Weighted clusters for the spin-1 Heisenberg model on a bond-depleted kagome lattice, J = (1, 0.6, 0.6, 1)

Spins 1 sit on an infinite kagome lattice with 1/3 of its bonds removed. Its 2D cell has six sites (A, B1, B2, C1, C2, D), and C1(−1,0) is C1 shifted by (−1,0) cells. Each cell's eight bonds form four symmetry classes:
class 1, J₁ = 1: A–C1, A–C2 (making three-site paths)
class 2, J₂ = 0.6: B1–C1(−1,0), B2–C2 (making dimers)
class 3, J₃ = 0.6: B1–D, B2–D(0,−1) (making three-site paths)
class 4, J₄ = 1: A–B1, A–B2(1,0) (making three-site paths)
H = Σ J Sᵢ·Sⱼ counts each bond once, with ħ = 1. Bound the ground-state energy per site, e.

Bounds are rounded outwards (lower ones down, upper ones up). Unless stated otherwise, gaps and percentages come from the printed numbers.

Let c₁, c₂, c₃, c₄ be the means of ⟨S·S⟩ over each class. Then e = (1/3)c₁ + 0.2 c₂ + 0.2 c₃ + (1/3)c₄. Adding angular momenta shows c₂ + c₃ ≥ −3 on a two-arm star (B1, D, C1(−1,0)), 2c₁ + c₄ ≥ −4 on a three-arm star (A, B1, C1, C2) and c₂ + c₃ + c₄ ≥ −4 on a three-arm star (B1, A, D, C1(−1,0)). Multiplying by 1/30, 1/6 and 1/6 and summing gives e ≥ −1.4334.

Any state bounds e from above. These repeat a unit along the given cell vectors, perhaps with commuting or disjoint gates on top, so that interval arithmetic can evaluate them on the infinite lattice.
optimized unit | repeated by | e ≤
twelve unentangled spins | (1,1) (1,−1) | −1.0666
twelve spins with 16 commuting gates exp(−iθSᶻSᶻ), one a bond, in local axes | (1,1) (1,−1) | −1.2618
two 6-site clusters | (1,1) (1,−1) | −1.2272
two 6-site clusters joined by four 3-site gates | (1,1) (1,−1) | −1.2936

For Anderson's cluster bound, spread one cell's total couplings, 2 for c₁, 1.2 for c₂, 1.2 for c₃ and 2 for c₄, over the matching terms in a cluster, to make an operator W. Averaged over its symmetry copies, ⟨W⟩ = 6e in the ground state, so e ≥ λ/6 for its lowest eigenvalue λ. The weights can be tuned, and other terms added with weights that cancel over equivalent places, since neither changes that average. These are five of 38 clusters tried with tuned weights, each the best trade-off of bound and simplicity in its size range, except IV, picked as a weaker contrast:
I, B1 with its three neighbours and two further sites: B1, D, C1(−1,0), A, C1, C2
II, B1 with its three neighbours and three further sites: B1, D, C1(−1,0), A, C1, C2, B2(1,0)
III, B1 with its three neighbours and four further sites: B1, D, C1(−1,0), A, C1, C2, B2(0,1), B2(1,0)
IV, a hexagon with two of its six neighbours: A, B1, C1(−1,0), A(−1,0), B2, C2, D, D(0,−1)
V, A with its four neighbours and four further sites: A, B1, B2(1,0), C1, C2, B2, B1(1,0), D, D(1,−1)

The table has certified lower bounds on e, with the number of free weights in brackets. The gap is from a row's best bound to the best trial state's energy, relative to that energy's magnitude, 1.2936.
cluster | sites | bonds by class | equal weights | tuned weights | added pair terms | added four-site terms | gap | seconds
I | 6 | 2+1+1+1 | −1.4229 | −1.4229 (1) | −1.4229 (2) | none free | 10% | <0.1
II | 7 | 2+1+1+2 | −1.3920 | −1.3812 (2) | −1.3788 (8) | −1.3787 (14) | 6.6% | 0.3
III | 8 | 2+1+2+2 | −1.4060 | −1.3678 (3) | −1.3630 (10) | −1.3630 (16) | 5.4% | 0.9
IV | 8 | 2+2+2+2 | −1.4587 | none free | none free | none free | 13% | 0.1
V | 9 | 2+2+2+2 | −1.4163 | none free | none free | not run | 9.5% | 0.5
On III, tuned weights close 34% of the gap from −1.4060, added pair terms 4.3% and added four-site terms none. The 7 sites of II beat the 8 of IV by 0.08.

Number the sites of III from 1 to 8. Each row's terms share its weight evenly.
for | terms | equal weight | mean in a ground state of that W | tuned weight
c₁ | 4–5 | 1 | −1.286 | 1
c₁ | 4–6 | 1 | −1.286 | 1
c₂ | 1–3 | 1.2 | −1.674 | 1.2
c₃ | 1–2 | 0.6 | −0.920 | 1
c₃ | 2–7 | 0.6 | −1.776 | 0.2
c₄ | 1–4 | 1 | −0.953 | 1.4
c₄ | 4–8 | 1 | −1.286 | 0.6
Equal weights let c₃ be −1.776 on 2–7 but −0.920 on the equivalent 1–2. Tuning gives these two terms the weights 0.20 and 1.0, and both means become −1.298 in a mixture of the tuned W's lowest states. For total Sᶻ = 0, 1, 2, 3, 4, W's lowest levels are −8.2070, −8.2070, −8.2070, −7.8187, −7.2201, and no other sector goes below the least of them. With these rounded weights, interval Cholesky factorization proves W ≥ −8.2070, so e ≥ −1.3679. The table's −1.3678 comes from a separate certificate, with the weights tuned to seven decimals.

That optimum still tells apart operators that the lattice makes equivalent. Added terms equalize the sets (a) and (b) in turn, each the best of up to four tried, using two of the seven further free weights.
set | added terms | mean just before its turn | weight
(a) | S·S on 1–6 | 0.893 | −0.26
(a) | S·S on 5–8 | 0.987 | 0.26
(b) | S·S on 1–5 | 0.912 | −0.26
(b) | S·S on 6–8 | 0.952 | 0.26
The seven earlier weights are now 1, 1, 1.2, 0.97, 0.23, 1.21, 0.79. With this rounding, W ≥ −8.1779, so e ≥ −1.3630, a gain of 0.0049. With unrounded weights, the two steps bring 91% and 9% of the gain.

So −1.3630 ≤ e ≤ −1.2936, which is 0.2270 to 0.2964 below the unentangled state's −1.0666. Quantum Monte Carlo on 960 sites at temperature 1/20 gives an uncertified −1.3038 ± 0.0002, 85% of the way from the lower bound to the upper.
uncertified mean | optimum of cluster III | best trial state | difference × coefficient in e
c₁ | −1.3293 | −1.2380 | 0.0304
c₂ | −1.4728 | −1.2292 | 0.0487
c₃ | −1.2890 | −1.2815 | 0.0015
c₄ | −1.1025 | −1.1366 | −0.0114
The last column adds up to 0.0692, which differs from cluster III's gap of 0.0694 owing to rounding.

Retuning cluster III, without added terms, at other values of J₄ gives these bounds, beside its uncertified means:
J₄ | e ≥ | c₁ | c₂ | c₃ | c₄
0.25 | −1.1376 | −1.48 | −1.57 | −1.38 | −0.63
0.5 | −1.2003 | −1.43 | −1.55 | −1.35 | −0.86
0.75 | −1.2787 | −1.38 | −1.51 | −1.32 | −1.01
1.25 | −1.4641 | −1.27 | −1.44 | −1.28 | −1.19
1.5 | −1.5657 | −1.22 | −1.42 | −1.26 | −1.24
2 | −1.7796 | −1.14 | −1.38 | −1.24 | −1.32
Used as a trial state at another J₄, the original ground state has energy e + ((1/3)c₄)(J₄ − 1), which can't be below that row's bound. Since e ≤ −1.2936, J₄ = 2 gives c₄ ≥ (−1.7796 + 1.2936)/(1/3) ≥ −1.458 and J₄ = 0.25 gives c₄ ≤ (−1.1376 + 1.2936)/(−0.25) ≤ −0.624.